Is there a gap in a qutrit chain with the moves 02 ↔ 20 and 10 ↔ 11?

Each site of an infinite chain has the states |0⟩, |1⟩, |2⟩, and H = Σhᵢ, where hᵢ acts on 2 consecutive sites as P₁ + P₂ + P₃, with orthogonal projectors on
P₁: 2|02⟩ − |20⟩
P₂: |10⟩ − |11⟩
P₃: the span of |01⟩, |12⟩
Bound Δ, the infimum of the positive spectrum over all finite defects and domain walls between zero-energy states.

All bounds are rounded outwards (lower ones down, upper ones up). The percentage width comes from the printed bounds, as does the percentage after “at least”, which is rounded down.

The moves conserve the count N(2). Up to period 3, the repeating patterns on which no term acts are 0 and 2.

Upper bounds. H maps a finite defect in such patterns only to other shapes and positions of it, and any positive level among these is at least Δ (z is the Bloch phase per step, tried at ±1). A search of hundreds of defects for low levels gave these examples:
- …000 1021 222…, …000 1121 222… and …000 1201 222… form a closed class, which stays in place. On it 10H = [[33,−5,−4], [−5,35,0], [−4,0,42]]. Here the lowest level is at most 2.818, a root of 10x³ − 110x² + 397x − 469.
- …222 1021 222…, …222 1121 222… and …222 1201 222… form a closed class, which stays in place. On it 10H = [[23,−5,−4], [−5,25,0], [−4,0,32]]. Here the lowest level is at most 1.818, a root of 10x³ − 80x² + 207x − 172.
- …000 2 000… only hops, in steps of 1. On it 5H = 5 − 2z − 2z⁻¹. At z = 1 this is 1/5.
- …222 1 000… reaches more than 1000 shapes. Keeping 3, 10, 40, 200, 1000 of them, always adding the narrowest neighbour (widths up to 3, 5, 7, 9, 11), and minimizing ⟨H²⟩/⟨H⟩, which ignores zero modes, gives Δ ≤ 0.260, 0.1203, 0.114606, 0.114578, 0.114578.

On 3 sites, h₁+h₂ splits the strings on which it acts into connected classes:
001 (and 3 more with this spectrum): 1
002 020 200 (and 1 more with this spectrum): [[4,−2,0], [−2,5,−2], [0,−2,1]]/5, eigenvalues 0, 3/5, 7/5
010 011: [[3,−1], [−1,3]]/2, eigenvalues 1, 2
012: 2
021 201: [[4,−2], [−2,6]]/5, characteristic polynomial 5x² − 10x + 4, eigenvalues (5 − √5)/5, (5 + √5)/5
100 101 110 111: [[1,0,−1,0], [0,3,0,−1], [−1,0,2,−1], [0,−1,−1,2]]/2, characteristic polynomial 8x⁴ − 32x³ + 40x² − 16x + 1, eigenvalues 0.0761, 0.617, 1.38, 1.92
102 112 120: [[13,−5,−4], [−5,15,0], [−4,0,12]]/10, characteristic polynomial (x − 2)(10x² − 20x + 9), eigenvalues (10 − √10)/10, (10 + √10)/10, 2
210 211: [[1,−1], [−1,1]]/2, eigenvalues 0, 1

Lower bounds. Let εₘ be the least nonzero level of m consecutive terms with open ends. Terms more than 1 apart commute, so their products are ≥ 0, and ‖h‖ ≤ 1. Squaring the block and adding its translates, as Knabe did, then gives Δ ≥ (mεₘ − 1)/(m − 1), which no length below makes positive. More flexibly, a semidefinite program makes Σᵢⱼhᵢhⱼ/(m − |i − j|) − γΣhᵢ/m + Y⊗1 − 1⊗Y ≥ 0 on the block, where Y acts on the excited states of m − 1 terms, within each class of strings that they connect. Over all translates Y cancels and only distant products are missing, so H² ≥ γH and Δ ≥ γ.
m | largest matrix | εₘ ≥ | in the class of | unknowns in Y | γ | seconds
2 | 4 | 0.0761 | 100 | 4 | fails (≈ −0.60) | 0.03
3 | 8 | 0.0761 | 2100 | 34 | 0.0956 | 0.1
4 | 16 | 0.0761 | 22100 | 181 | 0.1132 | 0.4
5 | 32 | 0.0761 | 222100 | 909 | 0.114504 | 1
6 | 64 | 0.0761 | 2222100 | 4572 | 0.114573 | 26
7 | 128 | 0.0761 | 22222100 | – | not run | 0.5

What mattered at m = 5. Each version of that inequality is limited by a worst block state (uncertified), whose products at distance 0, 1, … add up to about the best γ, in units of its energy. With Y = 0 it has ≈0, ≈0, ≈0, 50, 50% of its energy on successive terms, whereas Y forces equal shares.
version | % of its energy in the leading parts of h | products by distance | γ
Y = 0 | P₂: 75, P₃: 25 | 1.000, −1.155, ≈0, ≈0, ≈0 | none
no products beyond distance 1 | P₂: 89, P₃: 11 | 1.000, −1.041 | none
full | P₂: 92, P₃: 8 | 1.000, −1.002, 0.105, 0.010, 0.001 | 0.114504

So 0.114573 ≤ Δ ≤ 0.114578, a width of 0.0044% of the upper bound. The level ε₇ ≤ 0.0762, with ≈0, ≈0, ≈0, ≈0, ≈0, 50, 50% of its energy on successive terms, lies at least 33% below Δ: the ends put it inside the bulk gap.